Relaxation rate of a facilitated spin chain

In equilibrium the sites of an infinite chain independently hold 0 or 1, with probabilities 1/5 and 4/5. Site i is redrawn at rate 1 if at least one of the sets {i − 1, i + 2}, {i + 1, i + 2} and {i − 2, i − 1, i + 1} holds only 1's, and is frozen otherwise. Bound the generator's gap Δ.

All bounds are rounded outwards (lower ones down, upper ones up). The percentage width comes from the printed bounds, as does the percentage after “at least”, which is rounded down.

Minus the generator is H = Σhᵢ, where hᵢ = g(1 − average over site i), and the rate g depends on the context, which is written with a dot for that site. A site with 11 on its right is always mobile, so that string can spread to free any site, and only constants are invariant.

On 2 free sites (in parentheses) between fixed ones, the nonzero blocks of H are
00(00,01,10,11)11 (and 3 more with this spectrum): [[4,−4,0,0], [−1,5,0,−4], [0,0,4,−4], [0,−1,−1,2]]/5, characteristic polynomial x(x − 1)(5x² − 10x + 4), eigenvalues 0, (5 − √5)/5, 1, (5 + √5)/5
00(01,11)10 (and 5 more with this spectrum): [[4,−4], [−1,1]]/5, eigenvalues 0, 1
01(00,01,10,11)11 (and 1 more with this spectrum): [[8,−4,−4,0], [−1,5,0,−4], [−1,0,5,−4], [0,−1,−1,2]]/5, eigenvalues 0, 1 (×2), 2
11(01,10,11)01: [[4,0,−4], [0,4,−4], [−1,−1,2]]/5, eigenvalues 0, 4/5, 6/5

On 3 free sites, the slowest blocks of H are
00(000,001,010,011,100,101,110,111)11 (and 1 more with this spectrum): [[4,−4,0,0,0,0,0,0], [−1,5,0,−4,0,0,0,0], [0,0,4,−4,0,0,0,0], [0,−1,−1,6,0,0,0,−4], [0,0,0,0,8,−4,−4,0], [0,0,0,0,−1,5,0,−4], [0,0,0,0,−1,0,5,−4], [0,0,0,−1,0,−1,−1,3]]/5, characteristic polynomial x(x − 1)²(625x⁵ − 3750x⁴ + 8375x³ − 8550x² + 3916x − 640), eigenvalues 0, 0.381, 0.623, 1 (×2), 1.21, …
11(001,010,011,100,101,110,111)10: [[8,0,−4,0,−4,0,0], [0,4,0,0,0,−4,0], [−1,0,5,0,0,0,−4], [0,0,0,4,0,−4,0], [−1,0,0,0,5,0,−4], [0,−1,0,−1,0,6,−4], [0,0,−1,0,−1,−1,3]]/5, characteristic polynomial x(5x − 4)(x − 1)(625x⁴ − 3250x³ + 5875x² − 4250x + 992), eigenvalues 0, 0.448, 4/5, 1, 1.03, …

A short certificate, checked exactly, is M = 0.1{h₁,h₂} + 0.3{h₂,h₃} + 0.35{h₃,h₄} + 0.25{h₄,h₅} + 0.35{h₁,h₃} + 0.3{h₂,h₄} + 0.35{h₃,h₅} + 0.4{h₁,h₄} + 0.6{h₂,h₅} + {h₁,h₅} + ΣᵢΣ_P aᵢ(P) Pᵢ ≥ 0, where h = ΣP, with one projector P for each context:
context | a₁, a₂, a₃, a₄, a₅ | 1 − Σa
00·11 | 0.1, 0.18, 0.3, 0.2, 0.15 | 0.07
01·01 | 0.18, 0.1, 0.35, 0.15, 0.15 | 0.07
01·11 | 0.1, 0.15, 0.33, 0.15, 0.2 | 0.07
10·11 | 0.1, 0.4, 0.4, 0.2, −0.17 | 0.07
11·01 | 0.1, 0.3, 0.3, 0.1, 0.13 | 0.07
11·10 | 0.13, 0.12, 0.3, 0.2, 0.18 | 0.07
11·11 | 0.1, 0.1, 0.35, 0.2, 0.18 | 0.07
The anticommutators have total weight 1 at each distance up to 4, as in H², and farther terms commute and have products ≥ 0. So the translates of M add up to at most H² − 0.07H, and Δ ≥ 0.07.

Upper bounds. A test function Σₓe^(ikx)uₓ gives Δ ≤ f/S, its Dirichlet form over its variance, per site. Below, [w] is 1 where the string w occurs and 0 elsewhere. For u = [000000] at k = 0, f sums probability × rate × |change|² over one direction of each move that contributes: 00000(1→0)11 64/390625 × 1/5 × 1. S is the Fourier sum of the covariances at all distances, and both come from unrounded values. The best few distinct bounds from each length of string, with k the best multiple of π/2 or π/3 for each u:
u | mean | covariance at distance 0, 1, … | k | S | f | Δ ≤
[0] | 1/5 | 4/25 | 0 | 4/25 | 2176/15625 | 544/625
[00] | 1/25 | 24/625, 4/625 | 0 | 32/625 | 128/3125 | 4/5
[01] | 4/25 | 84/625, −16/625 | π | 116/625 | 2816/15625 | 704/725
[000] | 1/125 | 124/15625, 24/15625, 4/15625 | 0 | 36/3125 | 64/15625 | 16/45
[101] | 16/125 | 0.112, −256/15625, 64/15625 | π | 2384/15625 | 2112/15625 | 132/149
[0000] | 1/625 | 0.00160, 0.000317, 24/390625, 4/390625 | 0 | 928/390625 | 64/78125 | 10/29
[00000] | 1/3125 | 0.000320, 0.0000639, 0.0000127, 2.46×10⁻⁶, … | 0 | 0.000479 | 64/390625 | 0.343
[000000] | 1/15625 | 0.0000640, 0.0000128, 2.56×10⁻⁶, 5.08×10⁻⁷, … | 0 | 23424/244140625 | 64/1953125 | 125/366
Optimizing u on 2, 3, 7, 9 sites (2, 4, 64, 256 parameters, 0.2 s) gives Δ ≤ 0.750, 0.341, 0.211, 0.196 at k = 0.

Lower bounds. Let εₘ be the least nonzero level of m consecutive terms with the worst fixed boundary. Terms more than 2 apart commute, so their products are ≥ 0, and ‖h‖ ≤ 1. Squaring the block and adding its translates, as Knabe did, then gives Δ ≥ (mεₘ − 2²)/(m − 2), which no length below makes positive. More flexibly, a semidefinite program makes Σᵢⱼhᵢhⱼ/(m − |i − j|) − γΣhᵢ/m + Y⊗1 − 1⊗Y ≥ 0 on the block, where Y acts on the excited states of m − 1 terms, within each class of strings that they connect. Over all translates Y cancels and only distant products are missing, so H² ≥ γH and Δ ≥ γ.
m | largest matrix | εₘ ≥ | that boundary | unknowns in Y | γ | seconds
3 | 8 | 0.3807 | 00…11 | 45 | 0.0256 | 0.06
4 | 16 | 0.2991 | 00…11 | 235 | 0.0935 | 0.1
5 | 32 | 0.2592 | 00…11 | 1066 | 0.155 | 0.6
6 | 64 | 0.2342 | 00…11 | 4563 | 0.159 | 22
7 | 128 | 0.2183 | 00…11 | – | not run | 0.1
8 | 256 | 0.2072 | 00…11 | – | not run | 0.4

What mattered at m = 5. Each version of that inequality is limited by a worst block state (uncertified), whose products at distance 0, 1, … add up to about the best γ, in units of its energy. With Y = 0 it has 23, 26, 30, 10, 11% of its energy on successive terms (averaged over degenerate states), whereas Y forces equal shares.
version | % of its energy in the leading contexts | products by distance | γ
Y = 0 | 00·11: 57, 01·11: 24, 10·11: 12, 01·01: 4, the rest: 3 | 1.000, −0.401, −0.657, 0.012, 0.005 | none
no products beyond distance 2 | 00·11: 32, 11·10: 30, 01·11: 19, 01·01: 11, the rest: 8 | 1.0000, −0.3009, −0.6257 | 0.0734
full | 00·11: 71, 01·11: 16, 01·01: 6, 11·10: 4, the rest: 3 | 1.000, −0.415, −0.449, 0.011, 0.009 | 0.155

So 0.159 ≤ Δ ≤ 0.196, a width of 19% of the upper bound. The level ε₈ exceeds Δ by at least 5.7%.